Temple's inequality for a well between two plateaus

(a) A particle on the line has H = −d²/dx² + V with V = 20 tanh⁴x − (1/4) tanh²x + (1/4) tanh x (ħ²/2m = 1). E₀ is its lowest energy. Enclose E₀ from the mean and variance of H in simple states, with a proved bound on the next level.
(b) As in (a), with V = 20 tanh⁴x − 4 tanh²x + (1/4) tanh x.

Bounds are rounded outwards (lower ones down, upper ones up), and energy variances are rounded up. Gaps and percentages come from the rounded numbers as printed.

(a) Put t = tanh x ∈ (−1, 1), so that t′ = 1 − t² and V = 20t⁴ − t²/4 + t/4, which tends to 39/2 on the left and 20 on the right.

Let E₁ be the bottom of the rest of the spectrum. The Rosen–Morse potential V₀ = 63t²/4 has levels eₙ = 63/4 − (7/2 − n)² while 7/2 − n > 0, and a continuum from 63/4. Since
  V − V₀ + 7/2 = 20t⁴ − 16t² + t/4 + 7/2 = 20(t² − 2/5)² + (t/4 + 3/10) ≥ 0
min–max gives E₁ ≥ 19/2 − 7/2 = 6.

If E₁ ≥ ρ, then (H − E₀)(H − ρ) ≥ 0, so a state of mean energy η < ρ and variance σ² gives Temple's bounds η − σ²/(ρ − η) ≤ E₀ ≤ η. Take ρ = 6.

For ψ = φ = sech³x, (H − 3)ψ = (20t⁴ − 49t²/4 + t/4)φ. Averaging over the normalized φ², (n + 6)⟨tⁿ⁺¹⟩ = n⟨tⁿ⁻¹⟩, so ⟨t⟩ = 0, ⟨t²⟩ = 1/7, ⟨t³⟩ = 0, ⟨t⁴⟩ = 1/21, ⟨t⁵⟩ = 0, ⟨t⁶⟩ = 5/231 and ⟨t⁸⟩ = 5/429. Then
  (ψ, (H − 3)ψ) = ⟨20t⁴ − 49t²/4 + t/4⟩ = 20/21 − 7/4 = −67/84
  ‖(H − 3)ψ‖² = ⟨400t⁸ − 490t⁶ + 10t⁵ + 2401t⁴/16 − 49t³/8 + t²/16⟩ = 2000/429 − 350/33 + 343/48 + 1/112 = 14543/12012
so η = 3 − 67/84 = 185/84 and σ² = 14543/12012 − (67/84)² < 0.575. Thus E₀ ≥ 185/84 − 0.575/(6 − 185/84) > 2.050.

So 2.050 ≤ E₀ ≤ 2.203, a gap of 6.9% of the zero-point energy (2.21). Numerically (uncertified) E₀ ≈ 2.1744. On the same scale the lower bound misses it by 5.6%, and the upper by 1.3%. Weinstein's η − σ, which is first order in σ, gives only E₀ ≥ 1.444 for this state.

(b) Put t = tanh x ∈ (−1, 1), so that t′ = 1 − t² and V = 20t⁴ − 4t² + t/4, which tends to 63/4 on the left and 65/4 on the right.

The Rosen–Morse potential V₀ = 12t² has levels eₙ = 12 − (3 − n)² while 3 − n > 0, and a continuum from 12. Since
  V − V₀ + 7/2 = 20t⁴ − 16t² + t/4 + 7/2 = 20(t² − 2/5)² + (t/4 + 3/10) ≥ 0
min–max gives E₁ ≥ 8 − 7/2 = 9/2.

Take ρ = 9/2.

For ψ = φ = (sech x)^(5/2), (H − 5/2)ψ = (20t⁴ − 51t²/4 + t/4)φ. Averaging over the normalized φ², (n + 5)⟨tⁿ⁺¹⟩ = n⟨tⁿ⁻¹⟩, so ⟨t⟩ = 0, ⟨t²⟩ = 1/6, ⟨t³⟩ = 0, ⟨t⁴⟩ = 1/16, ⟨t⁵⟩ = 0, ⟨t⁶⟩ = 1/32 and ⟨t⁸⟩ = 7/384. Then
  (ψ, (H − 5/2)ψ) = ⟨20t⁴ − 51t²/4 + t/4⟩ = 5/4 − 17/8 = −7/8
  ‖(H − 5/2)ψ‖² = ⟨400t⁸ − 510t⁶ + 10t⁵ + 2601t⁴/16 − 51t³/8 + t²/16⟩ = 175/24 − 255/16 + 2601/256 + 1/96 = 1171/768
so η = 5/2 − 7/8 = 13/8 and σ² = 1171/768 − (7/8)² = 583/768. Thus E₀ ≥ 13/8 − (583/768)/(9/2 − 13/8) = 3005/2208 > 1.360.

So 1.360 ≤ E₀ ≤ 1.625, a gap of 14% of the zero-point energy (1.86). Numerically (uncertified) E₀ ≈ 1.5824. On the same scale the lower bound misses it by 12%, and the upper by 2.3%. Weinstein's η − σ, which is first order in σ, gives only E₀ ≥ 0.753 for this state.